Delsarte–Yudin bounds for 32 particles on the sphere S³ with the Yukawa repulsion exp(−2.5r)/r

N = 32 classical particles lie on the unit sphere in ℝ⁴, and r is the chord between two. The energy E sums exp(−2.5r)/r over all 496 pairs, and E₀ is its minimum.

Bounds are rounded outwards (lower ones down, upper ones up). Gaps come from the printed bounds, and shares of the gap are rounded so that they add up.

Write exp(−2.5r)/r as f(t), with t = x·y = 1 − r²/2. The zonal polynomials of S³ are P₁ = t, P₂ = (4t² − 1)/3, P₃ = 2t³ − t, P₄ = (16t⁴ − 12t² + 1)/5, P₅ = (16t⁵ − 16t³ + 3t)/3, P₆ = (64t⁶ − 80t⁴ + 24t² − 1)/7, P₇ = 16t⁷ − 24t⁵ + 10t³ − t, … By the addition theorem, each structure factor S_k = 1 + (1/16) Σ_pairs P_k(t) is a sum of squares. For h = Σ c_k P_k,
E = 512 c₀ − 16 h(1) + Σ_pairs (f − h) + 16 Σ_(k≥1) c_k S_k,
so E₀ ≥ 512 c₀ − 16 h(1) if h ≤ f and c₁, c₂, … ≥ 0.

Where should h touch f? The uniform moments are ⟨t^j⟩ = 0, 1/4, 0, 1/8, 0, 5/64, 0, … If S₁ to S_m vanished, a particle's 31 partners would have Σ t^j = 32⟨t^j⟩ − 1 = −1, 7, −1, 3, −1, 3/2, −1, … up to j = m. Rule m, the Gauss or Radau quadrature for these sums, puts w partners at each root t of a polynomial. As f's derivatives are nonnegative, its Hermite interpolant there is an h ≤ f. Each has c_k ≥ 0, and proves E₀ ≥ 16 Σ w f. The last column is the rule's own 1 + Σ w P_(m+1)(t), which no real configuration can make negative. All entries are calculated from the unrounded t and w.
m | polynomial | t (w) | f(t) | lower bound | S_(m+1)
1 | 31t + 1 | −1/31 (31) | 0.01917 | 9.5 | −9.3
2 | (t + 1)(5t − 1) | −1 (6), 1/5 (25) | 0.003369, 0.03346 | 13.70 | −9.6
3 | 9t² + t − 2 | −0.530 (14.74), 0.419 (16.26) | 0.007206, 0.06269 | 18.00 | −4.3
4 | (t + 1)(6t² − t − 1) | −1 (2), −1/3 (16.2), 1/2 (12.8) | 0.003369, 0.01033, 0.08208 | 19.59 | −3.6
5 | 18t³ + 6t² − 7t − 1 | −0.752 (6.36), −0.134 (14.33), 0.553 (10.31) | 0.004957, 0.01539, 0.09930 | 20.416 | −0.51
6 | (t + 1)(24t³ + 6t² − 9t − 1) | −1 (0.4), −0.700 (6.76), −0.107 (13.77), 0.557 (10.06) | 0.003369, 0.005394, 0.01630, 0.1011 | 20.472 | 3.3
At m = 7, 8t⁴ + 40t³ + 9t² − 15t − 2 has a root outside (−1, 1). Rule 6 has S₈ = 3.9, S₉ = −2.0, S₁₀ = 0.38, S₁₁ = 1.1, S₁₂ = 1.2.

For an explicit h of degree 6, round the nodes to −1, −0.7, −0.7, −0.1, −0.1, 0.55, 0.55 (doubled where h is tangent). Calculated unrounded and shown to 6 decimals, f's divided differences are
order 0: 0.003369, 0.005398, 0.005398, 0.016534, 0.016534, 0.098369, 0.098369
order 1: 0.006765, 0.008907, 0.01856, 0.035384, 0.1259, 0.368525
order 2: 0.007141, 0.016088, 0.02804, 0.139256, 0.373268
order 3: 0.009941, 0.019921, 0.088972, 0.36002
order 4: 0.011089, 0.055241, 0.216838
order 5: 0.028485, 0.129277
order 6: 0.065027
h = 0.003369 + 0.006765(t + 1) + 0.007141(t + 1)(t + 0.7) + 0.009941(t + 1)(t + 0.7)² + 0.011089(t + 1)(t + 0.7)²(t + 0.1) + 0.028485(t + 1)(t + 0.7)²(t + 0.1)² + 0.065027(t + 1)(t + 0.7)²(t + 0.1)²(t − 0.55)
= 0.020511 + 0.04469t + 0.055727t² + 0.078342t³ + 0.146927t⁴ + 0.161791t⁵ + 0.065027t⁶
= 0.057889 + 0.13442 P₁ + 0.151874 P₂ + 0.120066 P₃ + 0.071316 P₄ + 0.030336 P₅ + 0.007112 P₆.
Here f − h = (t + 1)(t + 0.7)²(t + 0.1)²(t − 0.55)² f⁽⁷⁾(ξ)/5040 ≥ 0, h(1) = 0.57301 and E₀ ≥ 20.47.

Rule 6 violates S₉ ≥ 0. Linear programs go further, with h ≤ f proved in interval arithmetic.
degree | k > 6 held at S_k ≈ 0 | nearest shells t (w) with w ≥ 0.01, uncertified | lower bound | next S_k ≤ −0.002 (k ≤ 22) | seconds
9 | 9 | −0.509 (4.27), −0.081 (12.59), 0.559 (9.95) | 20.487 | S₁₀ = −0.76 | 0.04
10 | 9, 10 | −0.387 (4.9), −0.057 (11.1), 0.56 (9.87) | 20.495 | S₁₁ = −0.29 | 0.04
11 | 9, 10, 11 | −0.23 (5.62), −0.023 (8.29), 0.561 (9.83) | 20.499 | – | 0.04

The best of 1000 numerical descents has, numerically, 7 kinds of site, with t from −0.929 to 0.628. Its verified energy gives 20.499 ≤ E₀ ≤ 20.690. Relative to the upper bound, the gap is 54% at degree 1, 34% at 2, 13% at 3, 5.3% at 4, 1.3% at 5, 1.1% at 6, 0.98% at 9, 0.94% at 10 and 0.92% at 11.

Of the remaining gap of 0.191, Σ (f − h) supplies 45.0% (all shares are uncertified, and from unrounded values). Here the trial's pairs are assigned to the relaxed optimum's nearest shell in t:
r | partners, relaxed | partners, trial | share of gap
0.937 | 9.83 | 9.44 | 32.5%
1.431 | 8.29 | 7.13 | 4.2%
1.568 | 5.62 | 6.75 | 0.1%
1.737 | 2.54 | 2.63 | 0.1%
1.892 | 4.73 | 5.06 | 8.1%
The S_k supply 55.0%. Forbidding P_k at degree 11 adds the last column to the relative gap. A 0 means zero within the solvers' tolerance.
k | c_k | relaxed S_k | trial S_k | share of gap | loss
1 | 0.130 | 0 | 3.2×10⁻⁶ | under 0.1% | 84%
2 | 0.143 | 0 | 0.00027 | 0.3% | 48%
3 | 0.110 | 0 | 0.0078 | 7.2% | 27%
4 | 0.0590 | 0 | 0.014 | 6.9% | 12%
5 | 0.0233 | 0 | 0.038 | 7.5% | 3.7%
6 | 0 | 0.0046 | 0.41 | 0% | 0
7 | 0 | 3.8 | 3.3 | 0% | 0
8 | 0 | 2.1 | 1.7 | 0% | 0
9 | 0.00564 | 0 | 0.28 | 13.2% | 0.13%
10 | 0.00291 | 0 | 0.73 | 17.9% | 0.057%
11 | 0.00237 | 0 | 0.097 | 2.0% | 0.019%

No slack term can exceed the gap, so a ground state has every r ≥ 0.52 (by interval bounds on the last f − h; the trial's least is 0.863) and S₁ ≤ 0.191/(16c₁) ≤ 0.092, or |Σx| ≤ 1.8.